Is Seidl's plan optimal for two electrons with a softened Coulomb repulsion?

On a continuous line, the unit cells from x = 0 to 7 have constant densities ρ = A 0.55, B 0.4, C 0.55, D 0.25, E 0.15, F 0.05, G 0.05. Pairs at distance d repel with w = 1/√(d² + 12.25). V is the least mean repulsion of any plan, a joint distribution of the 2 positions with density ρ.

Bounds on V are rounded outwards (lower ones down, upper ones up), and percentages come from the printed numbers. Numbers after “at least” are rounded down, and those after “within” up, as is the constant κ.

With ∫xρ = 4.4 and ∫x²ρ ≈ 14.37, the mean d² of a pair is at most 2(14.37 − 19.36/2) = 9.38, which would need a fixed centre of mass. As w is falling and convex in d², V ≥ 0.215.

The running totals of ρ are 0.55, 0.95, 1.5, 1.75, 1.9, 1.95, 2. Seidl's plan puts particles where they reach t and t + 1, for t uniform in (0, 1), moving linearly through
t | positions | repulsion, at the unrounded positions
0 | 0, 2.09 | 0.245
0.5 | 0.91, 3 | 0.245
0.55 | 1, 3.2 | 0.242
0.75 | 1.5, 4 | 0.232
0.9 | 1.88, 5 | 0.213
0.95 | 2, 6 | 0.188
1 | 2.09, 7 | 0.166
Integrating over t gives V ≤ 0.2345241. The plan would be optimal if w were convex in d, but w is concave below d ≈ 2.47. The tangent at d = 4.46 stays under w down to 0, and using it on that stretch makes w convex and gives V ≥ 0.2256979. The two differ because neighbours come within 2.10.

A plan on cell centres becomes a continuous one, with the same distances, when all particles slide together across their cells. This one gives V ≤ 0.2340:
probability | cells | d | repulsion, rounded
0.15 | AC | 2 | 0.2481
0.25 | AD | 3 | 0.2169
0.15 | AE | 4 | 0.1881
0.3 | BC | 1 | 0.2747
0.05 | BF | 4 | 0.1881
0.05 | BG | 5 | 0.1638
0.05 | CC | 0 | 0.2857

For a lower bound, take any plan and round each coordinate up or down at random, independently and without bias, to a mesh of spacing h. That adds a variance of h²/6 on average, so if w″ ≤ κ the repulsion rises by at most κh²/6 for each pair. Here w″ peaks at d² = 18.375, and κ = 0.00473 suffices. Whatever the plan, each cell's weight goes equally to its ends, giving node occupations m. So for any potential u on the nodes, the rounded plan costs at least the mesh bound, Σmu + min(repulsion − Σu), minimized over all their configurations. For h = 1, with an optimal u rounded:
x = 0, 1, 2, 3, 4, 5, 6, 7: m = 0.275, 0.475, 0.475, 0.4, 0.2, 0.1, 0.05, 0.025; u = 0.0664, 0.0976, 0.1219, 0.1085, 0.0774, 0.0486, 0.0243, 0
Rounded down, Σmu is 0.18747 and the minimum is 0.04191, with particles at 2 and 2.

Finer meshes, with upper bounds from sliding plans across cells of side h (the best of which stands for V in gap/V), give
h | nodes | mesh bound | κh²/6, rounded up | V ≥ | V ≤ | gap/V | time
1 | 8 | 0.2293 | 0.0008 | 0.2285 | 0.2340 | 2.4% | 0.01 s
1/2 | 15 | 0.23135 | 0.00020 | 0.23115 | 0.23222 | 0.46% | 0.01 s
1/4 | 29 | 0.231620 | 0.000050 | 0.231570 | 0.231863 | 0.13% | 0.02 s
1/8 | 57 | 0.231696 | 0.000013 | 0.231683 | 0.231753 | 0.030% | 0.02 s
1/16 | 113 | 0.2317135 | 0.0000031 | 0.2317104 | 0.2317281 | 0.0076% | 0.05 s
1/32 | 225 | 0.2317184 | 0.0000008 | 0.2317176 | 0.2317220 | 0.0019% | 0.1 s

In the finest mesh plan, particles can coincide, and the centre of mass has variance 0.40, against 0.76 in Seidl's. A particle's mean distance to its nearest neighbour, by its cell, is (uncertified)
cell | A | B | C | D | E | F | G
Seidl's plan | 2.10 | 2.67 | 2.31 | 2.31 | 2.81 | 3.56 | 4.45
mesh plan | 2.88 | 2.14 | 1.31 | 2.93 | 3.54 | 4.25 | 5.04

The best of these bounds are 0.2317176 ≤ V ≤ 0.2317220, so Seidl's plan is too high by at least 1.2%. Changing the range in w = 1/√(d² + s), and taking the better of the mesh h = 1/16 and the bounds from Seidl's plan:
s | V ≥ | V ≤ | Seidl's plan | which is
1 | 0.3901 | 0.3902 | 0.3902 | optimal, as the tangent at d = 1.28 leaves w unchanged at all its distances
4 | 0.3206541 | 0.3206853 | 0.3207373 | too high by at least 0.016%
30.25 | 0.16330 | 0.16331 | 0.16586 | too high by at least 1.5%
110.25 | 0.091851 | 0.091854 | 0.092645 | too high by at least 0.86%